Frustrating spins 1/2 on a 6-site fragment of the body-centred cubic lattice

All 6 sites have spin s = 1/2. H = Σ J Sᵢ·Sⱼ over 8 bonds:
J = 2 on 1–3, 1–4, 1–5, 2–4, 2–5
J = −1 on 3–6
J = x on 4–6, 5–6
As x rises from 0, bound the first point x* at which the ground state's total spin changes.

Bounds are rounded outwards (lower ones down, upper ones up), and the intercepts and slopes of the states' lines are rounded up. Percentages come from the printed bounds.

Write H = A + xB. For x ≤ 0, Lieb–Mattis applies to the sublattices {1,2} and {3,4,5,6}, of spins 2×1/2 = 1 and 4×1/2 = 2, so S = 1. Let E be the lowest energy with S = 1, and F that of the other 3 sectors. Certified diagonalization (<0.1 s) gives, at x = 0:
S | multiplets | energy ≥ | slope ⟨B⟩ ≤
0 | 5 | −3.934 | −0.874
1 | 9 | −4.608 | 0.237
2 | 5 | −2.215 | 0.336
3 | 1 | 2.249 | 0.501

Split B into solvable pieces, with S(…) summing spins:
  S₆·S(4,5) ≥ −(1/2)×(1 + 1) = −1
So B ≥ −1. By Weyl, F ≥ −3.934 − x while E's state at x = 0 gives E ≤ −4.607 + 0.237x, so x* ≥ 0.673/1.237 ≥ 0.544.

E and F are concave, so they lie above their chords and below their states' lines ⟨A⟩ + x⟨B⟩. The spin holds while one of E's lines is under F's chords, and has changed once one of F's lines is under E's chords. A coarse scan first finds the spin changed at x = 1, so start there.
x = 1: E ≥ −4.556 with line −4.365 − 0.189x, and F ≥ −4.867 (S = 0) with line −3.901 − 0.964x.
  −4.365 − 0.189x minus F's chord is −0.431 at 0 and 0.313 at 1, so x* ≥ 1×0.431/0.744 ≥ 0.57.
  −3.901 − 0.964x minus E's chord is 0.707 at 0 and −0.309 at 1, so x* ≤ 1×0.707/1.016 ≤ 0.70.
x = 0.65: E ≥ −4.523 with line −4.522 − 0.001x, and F ≥ −4.531 (S = 0) with line −3.914 − 0.948x.
  −4.522 − 0.001x minus F's chord is −0.588 at 0 and 0.00835 at 0.65, so x* ≥ 0.65×0.588/0.59635 ≥ 0.6408.
  −3.914 − 0.948x minus E's chord is 0.694 at 0 and −0.0072 at 0.65, so x* ≤ 0.65×0.694/0.7012 ≤ 0.6434.
x = 0.642: E ≥ −4.5228 with line −4.5245 + 0.0028x, and F ≥ −4.5235 (S = 0) with line −3.9145 − 0.9483x.
  −4.5245 + 0.0028x minus F's chord is −0.5905 at 0 and 0.0007976 at 0.642, so x* ≥ 0.642×0.5905/0.5912976 ≥ 0.6411.
  −3.9145 − 0.9483x minus E's chord is 0.6935 at 0 and −0.0005086 at 0.642, so x* ≤ 0.642×0.6935/0.6940086 ≤ 0.6416.

So 0.6411 ≤ x* ≤ 0.6416. The width is 0.078% of the lower end, and Weyl's bound reached 85% of that end. To first order in x, S = 0 would cross at (−3.934 + 4.608)/(0.237 + 0.874) ≈ 0.607. Classical spins start to cant near 0.286. Further diagonalization finds a ground state with S = 0 at x = 0.643, 1, 1.5, 2, 3, 5 and 10.